Electron capture from Li²⁺ (n = 3) into Al¹²⁺ (n = 10)

An electron in ℝ³ has H = −½Δ − 13/r_A − 3/r_B in atomic units, with A and B fixed R apart. In ξ = (r_A+r_B)/R and η = (r_B−r_A)/R, the level 11mσ of AlLi¹⁵⁺ has axial angular momentum m = 0, one node in ξ and 9 nodes in η, and 12nσ has one more in η (the names are those of the united atom). How close do their energies E come for 20 ≤ R ≤ 30?

Bounds are rounded outwards (lower ones down, upper ones up). Percentages and the tables' bounds on the gap come from the printed numbers.

A's n = 10 parabolic state with n₁ = 1, n₂ = 8 has E ≈ −0.8450 − 3/R − 315/(13R²) − 2250/(13R³), and B's n = 3 state with n₂ = 1 has E ≈ −1/2 − 13/R + 52/R³. To order 1/R these uncertified curves meet at 10/(69/200) = 29.0, and with all their terms at 25.2. Their combinations have 8 + 1 = 9 or 10 nodes in η.

With E = −2p²/R², 2r_Ar_B(H−E) is the sum of X = −∂(ξ²−1)∂ + p²(ξ²−1) − 16Rξ on ξ > 1 and Y = −∂(1−η²)∂ + p²(1−η²) − 10Rη on |η| < 1. Both levels use X's second eigenvalue α, with Y's tenth or eleventh β. Those never coincide, so 11mσ and 12nσ can't cross. As α + β grows with p and vanishes at a level, the level is above a trial energy exactly when α + β > 0 there. On Laguerre and Legendre series, X and Y are diagonal plus a sum of squares. Dropping the squares beyond a cut gives exact floors under α and β, and zeroing the coefficients beyond it gives ceilings.
At R = 25.06 and p = 17.9, 11mσ has α ≤ −326.09 and β ≤ 326.01, so α + β ≤ −0.08, and 12nσ has α ≥ −326.1 and β ≥ 326.2, so α + β ≥ 0.1. In Y, 320.4(1−η²) − 250.6η crests at η = −0.39 with the value 369.4, 43.4 above 11mσ's β ≈ 326.0, so the electron has to tunnel from B to A.

At 25.06, cuts at N Laguerre and L Legendre terms give:
N | L | 11mσ | 12nσ | apart by at least | time
4 | 23 | [−1.24, −1.02] | [−1.05, −0.99] | overlap | 10 ms
4 | 26 | [−1.032, −1.020] | [−1.023, −1.017] | overlap | 10 ms
4 | 29 | [−1.0227, −1.0206] | [−1.0215, −1.0196] | overlap | 20 ms
5 | 29 | [−1.02097, −1.02076] | [−1.01992, −1.01975] | 0.00084 | 10 ms
5 | 32 | [−1.02082, −1.02079] | [−1.01982, −1.01978] | 0.00097 | 20 ms
6 | 32 | [−1.02080, −1.02079] | [−1.01980, −1.01979] | 0.00099 | 20 ms

From 20 to 30 the two trade places. The last column has each one's probability (uncertified) of being on B's side of the crest in Y's potential.
R | 11mσ | 12nσ | gap ≤ | on B
20 | [−1.157, −1.156] | [−1.097, −1.096] | 0.061 | 0.96, 0.08
24.9 | [−1.0239, −1.0238] | [−1.0219, −1.0218] | 0.0021 | 0.91, 0.09
25 | [−1.0219, −1.0218] | [−1.0207, −1.0206] | 0.0013 | 0.74, 0.26
25.06 | [−1.020796, −1.020795] | [−1.019791, −1.019790] | 0.00101 | 0.46, 0.54
25.12 | [−1.0200, −1.0199] | [−1.0188, −1.0187] | 0.0013 | 0.20, 0.80
25.2 | [−1.0190, −1.0189] | [−1.0172, −1.0171] | 0.0019 | 0.07, 0.93
30 | [−0.981, −0.980] | [−0.934, −0.933] | 0.048 | <0.01, >0.99

A table says nothing between its rows, but the product RE falls as R grows, by the virial theorem. So on a stretch [x, y] the gap is at least (y × 12nσ's floor at y − x × 11mσ's ceiling at x)/y. For instance,
on [28.6, 30], (28.6×0.989 − 30×0.934)/30 ≥ 0.00884;
on [27.61, 28.6], (27.61×0.997 − 28.6×0.956)/28.6 ≥ 0.00648;
on [26.91, 27.61], (26.91×1.002 − 27.61×0.972)/27.61 ≥ 0.00459;
on [25.063, 25.075], (25.063×1.02074 − 25.075×1.01955)/25.075 ≥ 0.000701;
on [25.051, 25.063], (25.051×1.02093 − 25.063×1.01975)/25.063 ≥ 0.000691;
on [25.038, 25.051], (25.038×1.02115 − 25.051×1.01994)/25.051 ≥ 0.000680;
on [20.8, 22.01], (20.8×1.13 − 22.01×1.06)/22.01 ≥ 0.00787;
on [20, 20.8], (20×1.156 − 20.8×1.081)/20.8 ≥ 0.0305.
38 stretches prove a gap of at least 0.000600, 68 stretches (1.4 s) prove 0.000930, and 127 stretches (2.9 s) prove 0.000990. So the least gap is in [0.000990, 0.00101], which fixes it to 2.0%; its top end is 0.20% of Li²⁺'s n = 3 binding energy.

The slopes of the two series differ by 10/R² − 48.5/R³ − 675/R⁴ = 0.0111 at R = 25.1. With that, Landau–Zener theory (no bound) gives even odds of capture in one passage at the radial speed π(0.00101)²/(2 ln 2 × 0.0111) = 0.00021.